A particle in a convex heptagon

The vertices are A(0, 0), B(3, 0), C(7, 2), D(7, 4), E(6, 5), F(5, 5) and G(0, 1). Bound the lowest eigenvalue λ of the continuum −∇² with hard walls.

Bounds are rounded outwards (lower ones down, upper ones up), and mean energies are rounded up. Gaps and errors come from the printed bounds.

Each side has a linear function d that vanishes on it, and a point's distance from it is d/|∇d|.

side | function | length | value at (5, 3) | length/distance
AB | d₁ = y | 3 | 3 | 1
BC | d₂ = 2y + 3 − x | 2√5 | 4 | 5/2
CD | d₃ = 7 − x | 2 | 2 | 1
DE | d₄ = 11 − x − y | √2 | 3 | 2/3
EF | d₅ = 5 − y | 1 | 2 | 1/2
FG | d₆ = 4x + 5 − 5y | √41 | 10 | 41/10
GA | d₇ = x | 1 | 5 | 1/5

The area is S = 20.5, the perimeter P = 19.289, and the last column adds up to Q = 9.9667. As 5d₂ + 3d₃ + 2d₆ = 46, the inradius is R ≤ 46/(5√5 + 3 + 2√41) ≤ 1.705. With j = 2.4048255… the first zero of J₀, the classical inequalities for convex regions give:

name | inequality | bound
Hersch | λ ≥ (π/2R)² | 0.8487
Makai | λ ≥ (πP/4S)² | 0.5461
Faber–Krahn | λ ≥ πj²/S | 0.8862
Pólya–Szegő | λ ≤ j²Q/2S | 1.406
Pólya | λ ≤ (πP/2S)² | 2.185

Next, |∇ψ|² = (1/13)(2∂xψ + 3∂yψ)² + (1/13)(3∂xψ − 2∂yψ)². The longest chords in these directions are (5/3)×(2, 3) (between F and (5/3, 0)) and (23/22)×(3, −2) (between C and (85/22, 45/11)). On a chord t×v, the squared derivative along v costs at least π²/t², so λ ≥ π²(9/325 + 484/6877) ≥ 0.9679.

Barta's bound is the infimum of −∇²φ/φ for a positive φ. With φ = d₁^0.2 d₂^0.8 d₃^0.5 d₄^0.4 d₅^0.1 d₆^0.9 d₇^0.2 that ratio is

0.16/d₁² + 0.8/d₂² + 0.25/d₃² + 0.48/d₄² + 0.09/d₅² + 3.69/d₆² + 0.16/d₇² − 0.64/(d₁d₂) + 0.16/(d₁d₄) + 0.04/(d₁d₅) + 1.8/(d₁d₆) − 0.8/(d₂d₃) + 0.64/(d₂d₄) + 0.32/(d₂d₅) + 20.16/(d₂d₆) + 0.32/(d₂d₇) − 0.4/(d₃d₄) + 3.6/(d₃d₆) + 0.2/(d₃d₇) − 0.08/(d₄d₅) − 0.72/(d₄d₆) + 0.16/(d₄d₇) − 0.9/(d₅d₆) − 1.44/(d₆d₇).

Exact Bernstein coefficients on 19 triangles show it to be at least 0.811. At (5, 2.7), where d = (2.7, 3.4, 2, 3.3, 2.3, 11.5, 5), it is 0.8135. This bound is below Faber–Krahn's.

Crouzeix–Raviart elements prove λ₂ ≥ 2.01, so Temple's bound is mean − variance/(2.01 − mean). The trial states are d₁d₂d₃d₄d₅d₆d₇ times a polynomial. The mean energy and variance below belong to the polynomial that is best for Temple, and Rayleigh's upper bound has its own.

degree | terms | mean | variance | Temple | Rayleigh | gap/Rayleigh | time
0 | 1 | 1.432 | 0.654 | 0.300 | 1.432 | 79% | 5 ms
1 | 3 | 1.323 | 0.405 | 0.733 | 1.320 | 44% | 7 ms
2 | 6 | 1.304 | 0.330 | 0.836 | 1.288 | 35% | 8 ms
4 | 15 | 1.307 | 0.2484 | 0.953 | 1.269 | 25% | 10 ms
6 | 28 | 1.301 | 0.193 | 1.028 | 1.263 | 19% | 20 ms
8 | 45 | 1.292 | 0.161 | 1.067 | 1.2602 | 15% | 50 ms

Lehmann–Goerisch with 906 quintic finite-element functions gives 1.258851 ≤ λ ≤ 1.258854. Measured from the latter, Temple's error at degree 8 is about 140 times Rayleigh's. At B, with 153.4°, ψ grows as r^1.17, but these polynomials as r².